11 repelling beads joined by 14 springs

Classical beads a to k move in a plane. Each of the springs ab, ak, bc, bj, bk, cd, de, ef, fg, fh, fi, gh, hi, jk has the energy r²/2, and each of the 55 pairs of beads adds 1/r, r being their distance. Springs can cross. Enclose the lowest energy E₀.

Bounds are rounded outwards (lower ones down, upper ones up), the best c down, and energies in other dimensions up. Unless stated otherwise, gaps come from the printed bounds.

For any w > 0, 1/r ≥ m(w) − wr²/2 with m = (3/2)w^(1/3), and equality at w = 1/r³. Giving each pair a weight w leaves Σ m(w) plus a quadratic form in the positions, with the matrix Ω = L − L(w), where L is the springs' graph Laplacian and L(w) that of the weights. So Ω ⪰ 0 proves E₀ ≥ Σ m(w).

Equal weights. The degrees are 2, 4, 2, 2, 2, 4, 2, 3, 2, 2, 3, and det(λ − L) = λ(λ − 2)²(λ − 4)²(λ³ − 7λ² + 10λ − 1)(λ³ − 9λ² + 22λ − 11). Its lowest nonzero root, 0.10805, must cover the eigenvalue 11w of L(w), so w = 0.009822 (rounded down) and E₀ ≥ 17.66.

Paths. There are 14, 11, 8, 7, 6, 9 pairs at graph distances D = 1, 2, 3, 4, 5, 6. Try w = c/D³. By Cauchy–Schwarz a pair's r² is at most D times the sum of r² along a shortest path, so it loads each spring there by c/D², shared equally among such paths. The loads, divided by c, are
bc ef: 1 + 4/4 + 4/9 + 4/16 + 6/25 + 9/36 = 3.1844
cd de: 1 + 2/4 + 5/9 + 7/16 + 6/25 + 9/36 = 2.9831
ab bj fg fi: 1 + (3/2)/4 + 1/9 + 1/16 + 1/25 + 3/36 = 1.6719
bk fh: 1 + 1/4 + 1/9 + 1/16 + 1/25 + 3/36 = 1.5469
ak gh hi jk: 1 + (1/2)/4 = 1.125
Loads up to 1 keep Ω ⪰ 0, so c ≈ 0.3140. The unrounded c gives m ≈ 1.0196, 0.5098, 0.3399, 0.2549, 0.2039, 0.1699 and E₀ ≥ 27.13. Testing Ω directly allows c = 0.3708, for 28.68.

Free weights. E is convex in the Gram matrix of the beads, so its minimum in 10 dimensions is easy to find, and its unrounded distances give the best w, here rounded down.
pairs | D | r | w | m | r in 2D
ab bj fg fi | 1 | 1.196 | 0.584 | 1.2538 | 1.20
ak gh hi jk | 1 | 0.997 | 1 | 1.5000 | 1.00
bc ef | 1 | 1.574 | 0.256 | 0.9524 | 1.57
bk fh | 1 | 1.111 | 0.73 | 1.3506 | 1.11
cd de | 1 | 1.467 | 0.316 | 1.0217 | 1.47
ac cj eg ei | 2 | 2.505 | 0.0636 | 0.5987 | 2.51
aj gi | 2 | 1.861 | 0.155 | 0.8058 | 1.86
bd df | 2 | 3.041 | 0.0355 | 0.4930 | 3.04
ce | 2 | 2.933 | 0.0396 | 0.5113 | 2.93
ck eh | 2 | 2.685 | 0.0516 | 0.5584 | 2.68
ad dg di dj | 3 | 3.905 | 0.0167 | 0.3834 | 3.91
be cf | 3 | 4.507 | 0.0109 | 0.3326 | 4.51
dh dk | 3 | 4.151 | 0.0139 | 0.3607 | 4.15
ae cg ci ej | 4 | 5.341 | 0.00656 | 0.2808 | 5.34
bf | 4 | 6.081 | 0.00444 | 0.2465 | 6.08
ch ek | 4 | 5.618 | 0.00563 | 0.2668 | 5.62
af bg bi fj | 5 | 6.896 | 0.00304 | 0.2173 | 6.90
bh fk | 5 | 7.192 | 0.00268 | 0.2084 | 7.19
ag ai gj ij | 6 | 7.698 | 0.00219 | 0.1948 | 7.59–7.81
ah gk hj ik | 6 | 7.998 | 0.00195 | 0.1874 | 8.00
hk | 6 | 8.302 | 0.00174 | 0.1804 | 8.30
Ω has the diagonal 0.165, 1.786, 1.18, 1.202, 1.18, 1.786, 0.165, 0.191, 0.165, 0.165, 0.191, and exact elimination finds only the positive pivots 0.165, 0.736, 0.693, 0.622, 0.527, 0.868, 0.04, 0.02, 0.0005, 0.02. So E₀ ≥ 32.103. Weights of 14 digits (<0.01 s) give 32.13564, and with the best of 150 descents in 2D,
32.13564 ≤ E₀ ≤ 32.13582.

Relative to the upper bound, the gap is 45% with equal weights, 16% with paths, 11% with the best c and 0.00056% with free weights. The relaxed optimum spans 3 dimensions (numerically), with Σx² = 115, 1.73, 1.73 along its principal axes. The trial has Σx² = 115, 3.46. Of the gap, from unrounded values, under 0.1% is the quadratic form Ω, and the tangents lose over 99.9%, led by the row of ag (over 99.9%). The best energies found in 1D (42.4500) and in 3D (32.1357) obey the same bound.